Testing second-order perturbation theory for a Coulomb-plus-cubic potential in three dimensions

(a) A particle in three dimensions has H = −∇² + V with V = r³/6 − 4/r (ħ²/2m = 1). E₀ is its lowest energy. Let C be the energy through second order in P = r³/6. First order is too high and the second-order term is negative, which suggests E₀ ≥ C. Prove or refute this.
(b) As in (a), with V = r³/4 − 4/r and P = r³/4.
(c) As in (a), with V = r³/2 − 4/r and P = r³/2.

Bounds are rounded outwards (lower ones down, upper ones up), and in the proof C is rounded towards E₀. Gaps and percentages come from the rounded numbers as printed.

(a) The ground state has no node, so work among radial states. Here ∇²ψ = ψ″ + 2ψ′/r, with weight r².

Without P the state is φ = e^(−2r), at energy −4. Averaging over the normalized φ², ⟨rⁿ⁺¹⟩/⟨rⁿ⟩ = (n + 3)/4, so ⟨r²⟩ = 3/4, ⟨r³⟩ = 15/16, ⟨r⁴⟩ = 45/32, ⟨r⁵⟩ = 315/128, ⟨r⁶⟩ = 315/64 and ⟨r⁷⟩ = 2835/256. Then the first order is ⟨r³/6⟩ = 5/32. The correction gφ solves −∇²g + 4g′ = 5/32 − r³/6, and matching powers gives g = −r⁴/96 − 5r³/288 − 5r²/192. The second order is
  ⟨g(P − 5/32)⟩ = ⟨−r⁷/576 − 5r⁶/1728 − 5r⁵/1152 + 5r⁴/3072 + 25r³/9216 + 25r²/6144⟩ = −315/16384 − 175/12288 − 175/16384 + 75/32768 + 125/49152 + 25/8192 = −3565/98304
so C = −4 + 5/32 − 3565/98304 < −3.8800.

Let E₁ be the next level in this sector. The Coulomb potential V₀ = −6/r has levels eₙ = −9/(n + 1)². Since
  r(V − V₀ − 15/8) = r⁴/6 − 15r/8 + 2 = r(r − 3/2)²(r/6 + 1/2) + (9/8)(r − 4/3)² ≥ 0
min–max gives E₁ ≥ −9/4 + 15/8 = −3/8. If E₁ ≥ ρ, then (H − E₀)(H − ρ) ≥ 0, so a state of mean energy η < ρ and variance σ² gives Temple's bounds η − σ²/(ρ − η) ≤ E₀ ≤ η.

For ψ = φ = e^(−2r), (H + 4)ψ = (r³/6)φ. Averaging over the normalized φ², ⟨rⁿ⁺¹⟩/⟨rⁿ⟩ = (n + 3)/4, so ⟨r³⟩ = 15/16 and ⟨r⁶⟩ = 315/64. Then
  (ψ, (H + 4)ψ) = ⟨r³/6⟩ = 5/32
  ‖(H + 4)ψ‖² = ⟨r⁶/36⟩ = 35/256
so η = −4 + 5/32 = −123/32 and σ² = 35/256 − (5/32)² = 115/1024. Thus E₀ ≥ −123/32 − (115/1024)/(−3/8 + 123/32) = −1721/444 > −3.8762. That exceeds C, so the claim is true here.

So −3.8762 ≤ E₀ ≤ −3.8437, a gap of 0.75% of the kinetic energy (4.35). Numerically (uncertified) E₀ ≈ −3.86518. On the same scale the lower bound misses it by 0.25%, and the upper by 0.49%. C ≈ −3.88002 lies below the numerical E₀ by 0.34% of that scale.

(b) Without P the state is φ = e^(−2r), at energy −4. Averaging over the normalized φ², ⟨rⁿ⁺¹⟩/⟨rⁿ⟩ = (n + 3)/4, so ⟨r²⟩ = 3/4, ⟨r³⟩ = 15/16, ⟨r⁴⟩ = 45/32, ⟨r⁵⟩ = 315/128, ⟨r⁶⟩ = 315/64 and ⟨r⁷⟩ = 2835/256. Then the first order is ⟨r³/4⟩ = 15/64. The correction gφ solves −∇²g + 4g′ = 15/64 − r³/4, and matching powers gives g = −r⁴/64 − 5r³/192 − 5r²/128. The second order is
  ⟨g(P − 15/64)⟩ = ⟨−r⁷/256 − 5r⁶/768 − 5r⁵/512 + 15r⁴/4096 + 25r³/4096 + 75r²/8192⟩ = −2835/65536 − 525/16384 − 1575/65536 + 675/131072 + 375/65536 + 225/32768 = −10695/131072
so C = −4 + 15/64 − 10695/131072 < −3.8472.

The Coulomb potential V₀ = −6/r has levels eₙ = −9/(n + 1)². Since
  r(V − V₀ − 2) = r⁴/4 − 2r + 2 = (r − 4/3)²(r²/4 + 2r/3 + 19/18) + (5/18)(r − 2/3)² ≥ 0
min–max gives E₁ ≥ −9/4 + 2 = −1/4.

For ψ = φ = e^(−2r), (H + 4)ψ = (r³/4)φ. Averaging over the normalized φ², ⟨rⁿ⁺¹⟩/⟨rⁿ⟩ = (n + 3)/4, so ⟨r³⟩ = 15/16 and ⟨r⁶⟩ = 315/64. Then
  (ψ, (H + 4)ψ) = ⟨r³/4⟩ = 15/64
  ‖(H + 4)ψ‖² = ⟨r⁶/16⟩ = 315/1024
so η = −4 + 15/64 = −241/64 and σ² = 315/1024 − (15/64)² = 1035/4096. Thus E₀ ≥ −241/64 − (1035/4096)/(−1/4 + 241/64) = −307/80 = −3.8375. That exceeds C, so the claim is true here.

So −3.8375 ≤ E₀ ≤ −3.7656, a gap of 1.6% of the kinetic energy (4.48). Numerically (uncertified) E₀ ≈ −3.80726. On the same scale the lower bound misses it by 0.68%, and the upper by 0.93%. C ≈ −3.84722 lies below the numerical E₀ by 0.89% of that scale.

(c) Without P the state is φ = e^(−2r), at energy −4. Averaging over the normalized φ², ⟨rⁿ⁺¹⟩/⟨rⁿ⟩ = (n + 3)/4, so ⟨r²⟩ = 3/4, ⟨r³⟩ = 15/16, ⟨r⁴⟩ = 45/32, ⟨r⁵⟩ = 315/128, ⟨r⁶⟩ = 315/64 and ⟨r⁷⟩ = 2835/256. Then the first order is ⟨r³/2⟩ = 15/32. The correction gφ solves −∇²g + 4g′ = 15/32 − r³/2, and matching powers gives g = −r⁴/32 − 5r³/96 − 5r²/64. The second order is
  ⟨g(P − 15/32)⟩ = ⟨−r⁷/64 − 5r⁶/192 − 5r⁵/128 + 15r⁴/1024 + 25r³/1024 + 75r²/2048⟩ = −2835/16384 − 525/4096 − 1575/16384 + 675/32768 + 375/16384 + 225/8192 = −10695/32768
so C = −4 + 15/32 − 10695/32768 < −3.857.

For real W(r), integrating ‖ψ′ + Wψ‖² by parts gives H = A†A + U, with A = d/dr + W and U = V + div W − W², where div W = W′ + 2W/r (it is enough to treat ψ that vanish near r = 0). As A†A ≥ 0, E₀ ≥ inf U, and a number lies under U if the difference can be written with no negative term. With W = br + a, U = r³/2 − b²r² − 2abr + 3b − a² + (2a − 4)/r, and inf U is largest near a = 2.00 and b = 0.176. For W = r/6 + 2,
  div W = 1/2 + 4/r and W² = r²/36 + 2r/3 + 4
  U = r³/2 − r²/36 − 2r/3 − 7/2
  U + 61/16 = r³/2 − r²/36 − 2r/3 + 5/16 = (r − 2/3)²(r/2 + 11/20) + (4/45)(r − 7/8)² ≥ 0
so E₀ ≥ −61/16 > −3.813. That exceeds C, so the claim is true here.

Upper bound. The mean energy of any trial state is at least E₀. The state ψ = e^(−ar) has ⟨rⁿ⁺¹⟩/⟨rⁿ⟩ = (n + 3)/(2a), and kinetic energy a². So ⟨H⟩ = a² + 15/(4a³) − 4a, which has a minimum near a = 2.23, and a = 7/3 gives E₀ ≤ 49/9 + 405/1372 − 28/3 < −3.593.

A more flexible state does better. Take ψ = (1 + 3r/2)φ with φ = e^(−3r), so that ψ′/φ = −9r/2 − 3/2. Averaging over the normalized φ², ⟨rⁿ⁺¹⟩/⟨rⁿ⟩ = (n + 3)/6, so ⟨1/r⟩ = 3, ⟨r⟩ = 1/2, ⟨r²⟩ = 1/3, ⟨r³⟩ = 5/18, ⟨r⁴⟩ = 5/18 and ⟨r⁵⟩ = 35/108. Then
  norm = ⟨9r²/4 + 3r + 1⟩ = 3/4 + 3/2 + 1 = 13/4
  kinetic = ⟨81r²/4 + 27r/2 + 9/4⟩ = 27/4 + 27/4 + 9/4 = 63/4
  potential = ⟨9r⁵/8 + 3r⁴/2 + r³/2 − 9r − 12 − 4/r⟩ = 35/96 + 5/12 + 5/36 − 9/2 − 12 − 12 = −7943/288
and E₀ ≤ (63/4 − 7943/288)/(13/4) = −3407/936 < −3.639.

So −3.813 ≤ E₀ ≤ −3.639, a gap of 3.6% of the kinetic energy (4.79). Numerically (uncertified) E₀ ≈ −3.6536. On the same scale the lower bound misses it by 3.3%, and the upper bounds −3.593 and −3.639 by 1.3% and 0.30%. C ≈ −3.8576 lies below the numerical E₀ by 4.3% of that scale.